Lower bounds from smaller clusters, for charges (+3, −2, +3, −2) of masses (2, 2, 1, 1)

Four point charges move in continuous three-dimensional space, with H = Σ pᵢ²/2mᵢ + Σᵢ<ⱼ qᵢqⱼ/rᵢⱼ and ħ = 1. Particles 1 to 4 have charges +3, −2, +3, −2 and masses 2, 2, 1, 1. E is the bottom of the spectrum, at zero total momentum. Labels such as 12 name groups of particles. Bound E by splitting H.

Bounds are rounded outwards (lower ones down, upper ones up). Gaps, and percentages of them, come from the printed numbers.

If H is split into pieces, E is at least the sum of their ground energies. An attraction −g/r with kinetic energy νk²/2, where the momentum k is conjugate to the separation, has the ground energy −g²/(2ν). An isolated pair has ν = 1/mᵢ + 1/mⱼ:
attracting pairs | g | ν | energy alone
12 | 6 | 1 | −18
14 | 6 | 1.5 | −12
23 | 6 | 1.5 | −12
34 | 6 | 2 | −9

Drop the repulsions (13, 24) and divide each particle's kinetic energy equally among its attractions. Rounded down, the pairs get ν₁₂ = 0.5; ν₁₄ = ν₂₃ = 0.75; ν₃₄ = 1, so E ≥ −½[36/0.5 + 2 × 36/0.75 + 36/1] = −102.000. Better, particle 1 gives 0.75 to 12 and 0.25 to 14; 2 gives 0.75 to 12 and 0.25 to 23; 3 gives 0.62 to 23 and 0.38 to 34; 4 gives 0.62 to 14 and 0.38 to 34. Then ν₁₂ = 0.75; ν₁₄ = ν₂₃ = 0.745; ν₃₄ = 0.76, and E ≥ −½[36/0.75 + 2 × 36/0.745 + 36/0.76] ≥ −96.007.

At zero total momentum p₁ can be eliminated, and any combination Σcₙpₙ with cⱼ − cᵢ = 1 (and c₁ = 0) is conjugate to the separation of i and j. A semidefinite program picks
k₁₂ = p₂ + 0.61p₃ + 0.39p₄, ν₁₂ = 0.852
k₁₄ = 0.25p₂ + 0.42p₃ + p₄, ν₁₄ = 1.08
k₂₃ = −0.25p₂ + 0.75p₃ + 0.18p₄, ν₂₃ = 1.08
k₃₄ = −0.1p₂ − 0.55p₃ + 0.45p₄, ν₃₄ = 1.227
To three decimals, Σνk² is 0.999p₂² + 1.486p₃² + 1.493p₄² + 0.996p₂·p₃ + 0.997p₂·p₄ + 0.997p₃·p₄, and twice the kinetic energy is p₂² + 1.5p₃² + 1.5p₄² + p₂·p₃ + p₂·p₄ + p₃·p₄. Unrounded, the latter minus the former is positive semidefinite. So E ≥ −½[36/0.852 + 2 × 36/1.08 + 36/1.227] ≥ −69.131.

A triple can also keep part of a repulsion. Each takes a positive part of the kinetic form, which fixes its three ν (rounded here, with their shares of the isolated values; the rest of each is spent in triples that lack that pair). Its energy is at least inf (hφ)/φ for its Hamiltonian h and any φ > 0 (Barta). Here log φ is a polynomial of 255 terms in compactified distances, and Bernstein expansions verify the infimum. With optimized shares:
124: potential −2.16/r₁₂ − 2.64/r₁₄ + 2.84/r₂₄, with ν₁₂ = 0.3688 (37%), ν₁₄ = 0.5508 (37%), ν₂₄ = 0.0587 (3.9%). Its pair 14 alone would have −6.327, and the triple is above −6.3857.
123: potential −3.84/r₁₂ − 4.8/r₂₃ + 4.86/r₁₃, with ν₁₂ = 0.6240 (62%), ν₂₃ = 0.9673 (64%), ν₁₃ = 0.3561 (24%). Its pair 23 alone would have −11.91, and the triple is above −12.0429.
234: potential −1.2/r₂₃ − 1.5/r₃₄ + 1.16/r₂₄, with ν₂₃ = 0.4124 (27%), ν₃₄ = 0.5040 (25%), ν₂₄ = 0.0221 (1.5%). Its pair 34 alone would have −2.232, and the triple is above −2.5608.
134: potential −3.36/r₁₄ − 4.5/r₃₄ + 4.14/r₁₃, with ν₁₄ = 0.8787 (59%), ν₃₄ = 1.3389 (67%), ν₁₃ = 0.1298 (8.7%). Its pair 34 alone would have −7.562, and the triple is above −7.6116.
So E ≥ −6.3857 − 12.0429 − 2.5608 − 7.6116 ≥ −28.601.

From above, the separately calculated fragments 12 + 34 give E ≤ −27.000, which 200 correlated Gaussians don't improve. Relative to that energy:
pieces | E ≥ | gap | seconds
pairs, equal shares | −102.000 | 278% | –
pairs, tuned shares | −96.007 | 256% | –
pairs, mixed momenta | −69.131 | 156% | 0.03
triples | −28.601 | 5.9% | 76
Thus −28.601 ≤ E ≤ −27.000, from the row for triples. Triples close 96% of the gap that pairs leave.

The rest is uncertified. The triples' own trial energies add up to −28.352, so up to about 16% of their gap comes from bounding them, and the rest from the splitting. With the repulsions dropped, the best triples would give about −67.1. The last column is the loss, relative to |E|, of the best splitting without that triple and its copies.
triple | loss without it
124 | 20%
123 | 38%
234 | 6.4%
134 | 29%